Spin conditions in density-matrix bounds: AsH, (6e, 5o)

The bond length is set to 1.54 Å. H is the Coulomb Hamiltonian of 6 electrons in the 5 natural orbitals of a CASSCF/cc-pVDZ solution, averaged equally over ³A₂ and ¹A₂, with 14 inner orbitals (7 a₁, 1 a₂, 3 b₁, 3 b₂) kept full. This finite model is defined by its integrals in double precision, and its lower bounds say nothing about the continuum.

Orbitals (C2v labels; main atomic weights):
1 (a₁): As 4sσ
2 (a₁): σ; As 4p 52%, H 1s 47%
3 (b₁), 4 (b₂): As 4pπ
5 (a₁): σ*; H 1s 47%, As 4p 44%

The determinant Φ with occupations |22110⟩ and unpaired spins up lies at −2234.7283 hartree. E is H's lowest triplet eigenvalue, in millihartree (mEh) from there, and −E will be called the correlation energy. How much does each way of imposing the spin tighten the lower bound, and can the bounds order the triplet and the singlet of this H?

Energy bounds are rounded outwards (lower ones down, upper ones up). The gaps and percentages that follow come from the printed numbers, and are rounded up where marked ≤.

⟨H⟩ is linear in the one- and two-electron density matrices (the moments), so its minimum under conditions that every state obeys is a lower bound, here certified in interval arithmetic. The minimizing moments are called the optimum. With annihilators a, occupations n = a†a and their total N, ⟨B†B⟩ ≥ 0 for any linear combination B of monomials aa (D), a†a† (Q) or a†a (G). For aaa (T1) or a†aa (T2), the three-electron terms cancel in ⟨B†B + BB†⟩ ≥ 0. T2′ is ⟨B†B + CC†⟩ ≥ 0, where C is of type a†aa and B adds single annihilators to it.

Full CI (12 ³A₂ functions) gives a state Ψ with the leading weights |22110⟩ 0.979, |20112⟩ 0.015, |12111⟩ 0.0027, |21111⟩ 0.0024, |02112⟩ 0.00054 and occupations 1.996, 1.967, 1.000, 1.000, 0.036. Ψ proves E ≤ −20.870 and is numerically exact, so a lower bound's gap to that is its own slack. The lowest singlet (¹A₁, led by |22200⟩ 0.492, |22020⟩ 0.492) is at most 27.189 and the lowest quintet (⁵A₂, led by |21111⟩ 0.927, |12111⟩ 0.068) is at most 320.1.

With only ⟨X(N − 6)⟩ = 0, for X = 1 or a†a, every spin is admitted. ⟨X(S_z − 1)⟩ = 0 admits every S ≥ 1. ⟨S²⟩ = 2 on spin-averaged moments admits mixtures, such as 2/3 singlet and 1/3 quintet (2/3×0 + 1/3×6 = 2). Those trial states give 2/3×27.189 + 1/3×320.1 ≈ 124.8, which is above E, so this mixture does no harm. One can also fix ⟨S²⟩ together with any S_z of the triplet. In the top component, S_z = 1, which is Ψ's and has 4 ↑ and 2 ↓ electrons, ⟨S₋S₊⟩ = 2 − 1×2 = 0, so ⟨XS₊⟩ = 0 as well.

Lower bounds on E, with gaps over the correlation energy:
imposed | moments | DQG | DQG+T1 | DQG+T1+T2′ | seconds | ⟨S²⟩ at DQG
no spin | 76 | −24.10 (15%) | −21.908 (5.0%) | −20.878 (0.038%) | 0.04/0.06/0.2 | 2.01
S², averaged | 76 | −24.08 (15%) | −21.364 (2.4%) | −20.878 (0.038%) | 0.04/0.06/0.2 | 2.00
S_z = 1 alone | 165 | −20.871 (≤ 0.0048%) | −20.871 (≤ 0.0048%) | −20.871 (≤ 0.0048%) | 0.07/0.09/0.3 | 2.00
S², S_z = 0 | 165 | −22.414 (7.4%) | −21.158 (1.4%) | −20.871 (≤ 0.0048%) | 0.07/0.1/0.5 | 2.00
S², S_z = 1, S₊ | 165 | −20.871 (≤ 0.0048%) | −20.871 (≤ 0.0048%) | −20.871 (≤ 0.0048%) | 0.09/0.1/0.4 | 2.00

The top component closes 99.97% of the averaged DQG gap.

With averaged moments, the DQG optimum violates T1, for example on orbitals 2 [σ], 3 [As 4pπ] and 5 [σ*]. Take B₁ = a₅↑a₃↓a₂↑ and B₂ = a₅↑a₃↑a₂↓ (braces are anticommutators).
rounded mean of | averaged Ψ | DQG
{B₁†, B₁} = n₂↑n₃↓n₅↑ + (1−n₂↑)(1−n₃↓)(1−n₅↑) = 1 − n₂↑ − n₃↓ − n₅↑ + n₂↑n₃↓ + n₂↑n₅↑ + n₃↓n₅↑ | 0.002 | 0.000
{B₂†, B₂} = n₂↓n₃↑n₅↑ + (1−n₂↓)(1−n₃↑)(1−n₅↑) | 0.001 | 0.000
{B₁†, B₂} = [n₅↑ + (1−n₅↑)]a†₂↑a†₃↓a₃↑a₂↓ = a†₂↑a†₃↓a₃↑a₂↓ | 0.000 | 0.004
In the last column B₁ has a mean square of about zero, which by Cauchy–Schwarz leaves no room for such a cross term. For B = B₁ − B₂, ⟨B†B + BB†⟩ = 0.000 + 0.000 − 2×0.004 = −0.008, against 0.003 in the averaged Ψ.

With averaged moments, the DQG optimum violates T2, for example on orbitals 2 [σ], 3 [As 4pπ] and 5 [σ*]. Take B₁ = a†₃↑a₅↑a₂↑ and B₂ = a†₃↓a₅↑a₂↓.
rounded mean of | averaged Ψ | DQG
{B₁†, B₁} = n₂↑(1−n₃↑)n₅↑ + (1−n₂↑)n₃↑(1−n₅↑) = n₃↑ − n₂↑n₃↑ + n₂↑n₅↑ − n₃↑n₅↑ | 0.002 | −0.001
{B₂†, B₂} = n₂↓(1−n₃↓)n₅↑ + (1−n₂↓)n₃↓(1−n₅↑) | 0.001 | −0.001
{B₁†, B₂} = −[n₅↑ + (1−n₅↑)]a†₂↑a†₃↓a₃↑a₂↓ = −a†₂↑a†₃↓a₃↑a₂↓ | 0.000 | −0.004
The last column's −0.001 for B₁ is already impossible, and the cross term makes it worse. For B = B₁ + B₂, ⟨B†B + BB†⟩ = −0.001 − 0.001 − 2×0.004 = −0.010, against 0.003 in the averaged Ψ.

The singlet is bounded with averaged moments and ⟨S²⟩ = 0. With the top component's bounds and the two trial energies, that encloses its height above the triplet.
conditions | singlet ≥ | at least | at most
DQG | 27.160 | 27.160 − (−20.870) = 48.030 | 27.189 − (−20.871) = 48.060
DQG+T1 | 27.188 | 27.188 − (−20.870) = 48.058 | 27.189 − (−20.871) = 48.060
DQG+T1+T2′ | 27.188 | 27.188 − (−20.870) = 48.058 | 27.189 − (−20.871) = 48.060
DQG proves that the triplet is the lower of the two in these orbitals, and the last rung pins the splitting to a width of 0.002, or 0.0042% of the trial energies' difference.